Is there a gap in a qubit chain with the move 1011 ↔ 1111?

Each site of an infinite chain has the states |0⟩, |1⟩, and H = Σhᵢ, where hᵢ acts on 4 consecutive sites as 2P₁ + P₂, with orthogonal projectors on
P₁: 3|1011⟩ − 2|1111⟩
P₂: the span of |0010⟩, |1101⟩
Bound Δ, the infimum of the positive spectrum over all finite defects and domain walls between zero-energy states.

All bounds are rounded outwards (lower ones down, upper ones up). The percentage width comes from the printed bounds, as does the percentage after “at least”, which is rounded down.

Up to period 3, the repeating patterns on which no term acts are 0 and 01.

Upper bounds. H maps a finite defect in such patterns only to other shapes and positions of it, and any positive level among these is at least Δ. A search of thousands of defects for low levels gave these examples:
- …000 101 1010… and …000 111 1010… form a closed class, which stays in place. On it 13H = [[44,−12], [−12,21]]. Here the lowest level is (65 − √1105)/26 ≤ 1.222.
- …000 1 000… cannot move. On it H = 1.
- …000 1011 000… and …000 1111 000… form a closed class, which stays in place. On it 13H = [[31,−12], [−12,8]]. Here the lowest level is (39 − √1105)/26 ≤ 0.221480.

On 5 sites, h₁+h₂ splits the strings on which it acts into connected classes:
00010 (and 6 more with this spectrum): 1
01011 01111 (and 1 more with this spectrum): [[18,−12], [−12,8]]/13, eigenvalues 0, 2
10111 11011 11111: [[18,0,−12], [0,31,−12], [−12,−12,16]]/13, characteristic polynomial 169x³ − 845x² + 1054x − 144, eigenvalues 0.155, 1.80, 3.04

On 7 sites, h₁+h₂+h₃+h₄ has these lowest classes:
0001011 0001111 (and 2 more with this spectrum): [[31,−12], [−12,8]]/13, characteristic polynomial 13x² − 39x + 8, eigenvalues (39 − √1105)/26, (39 + √1105)/26
0010111 0011011 0011111: [[31,0,−12], [0,31,−12], [−12,−12,16]]/13, characteristic polynomial (13x − 31)(13x² − 47x + 16), eigenvalues (47 − 9√17)/26, 31/13, (47 + 9√17)/26
0101011 0101111 0110111 0111011 0111111 (and 1 more with this spectrum): [[18,−12,0,0,0], [−12,26,0,0,−12], [0,0,31,0,−12], [0,0,0,31,−12], [0,−12,−12,−12,24]]/13, characteristic polynomial (13x − 31)(2197x⁴ − 16731x³ + 39728x² − 30828x + 5184), eigenvalues 0.230, 1.06, 31/13, 2.59, …
0101110 0110110 0111110 (and 1 more with this spectrum): [[18,0,−12], [0,31,−12], [−12,−12,16]]/13, characteristic polynomial 169x³ − 845x² + 1054x − 144, eigenvalues 0.155, 1.80, 3.04
1010111 1011011 1011111 1101011 1101111 1110111 1111011 1111111: [[18,0,−12,0,0,0,0,0], [0,49,−12,0,0,0,−12,0], [−12,−12,34,0,0,0,0,−12], [0,0,0,31,−12,0,0,0], [0,0,0,−12,39,0,0,−12], [0,0,0,0,0,31,0,−12], [0,−12,0,0,0,0,39,−12], [0,0,−12,0,−12,−12,−12,32]]/13, eigenvalues 0.371, 1.12, 1.81, 2.28, …

Lower bounds. Let εₘ be the least nonzero level of m consecutive terms with open ends. Terms more than 3 apart commute, so their products are ≥ 0, and ‖h‖ ≤ 2. Squaring the block and adding its translates, as Knabe did, then gives Δ ≥ (mεₘ − 3² × 2)/(m − 3), which no length below makes positive. More flexibly, a semidefinite program makes Σᵢⱼhᵢhⱼ/(m − |i − j|) − γΣhᵢ/m + Y⊗1 − 1⊗Y ≥ 0 on the block, where Y acts on the excited states of m − 1 terms, within each class of strings that they connect. Over all translates Y cancels and only distant products are missing, so H² ≥ γH and Δ ≥ γ.
m | largest matrix | εₘ ≥ | in the class of | unknowns in Y | γ | seconds
4 | 8 | 0.1553 | 0101110 | 52 | 0.139 | 0.3
5 | 13 | 0.1553 | 01011100 | 147 | 0.221479 | 0.6
6 | 21 | 0.1553 | 010111000 | – | not run | 0.05
7 | 34 | 0.1553 | 0101110000 | – | not run | 0.2
8 | 55 | 0.1553 | 01011100000 | – | not run | 0.2
9 | 89 | 0.1553 | 010111000000 | – | not run | 0.4

What mattered at m = 5. Each version of that inequality is limited by a worst block state (uncertified), whose products at distance 0, 1, … add up to about the best γ, in units of its energy. With Y = 0 it has 9, 18, 41, 11, 21% of its energy on successive terms (averaged over degenerate states), whereas Y forces equal shares.
version | % of its energy in the leading parts of h | products by distance | γ
Y = 0 | P₂: 62, P₁: 38 | 1.377, ≈0, −1.900, ≈0, ≈0 | none
no products beyond distance 3 | P₂: 70, P₁: 30 | 1.305, ≈0, −1.083, ≈0 | 0.221479
full | P₂: 70, P₁: 30 | 1.305, ≈0, −1.083, ≈0, ≈0 | 0.221479

So 0.221479 ≤ Δ ≤ 0.221480, a width of under 0.001% of the upper bound. The level ε₉ ≤ 0.1554, with 40, 47, 13, ≈0, ≈0, ≈0, ≈0, ≈0, ≈0% of its energy on successive terms (averaged over its degenerate states), lies at least 29% below Δ: the ends put it inside the bulk gap.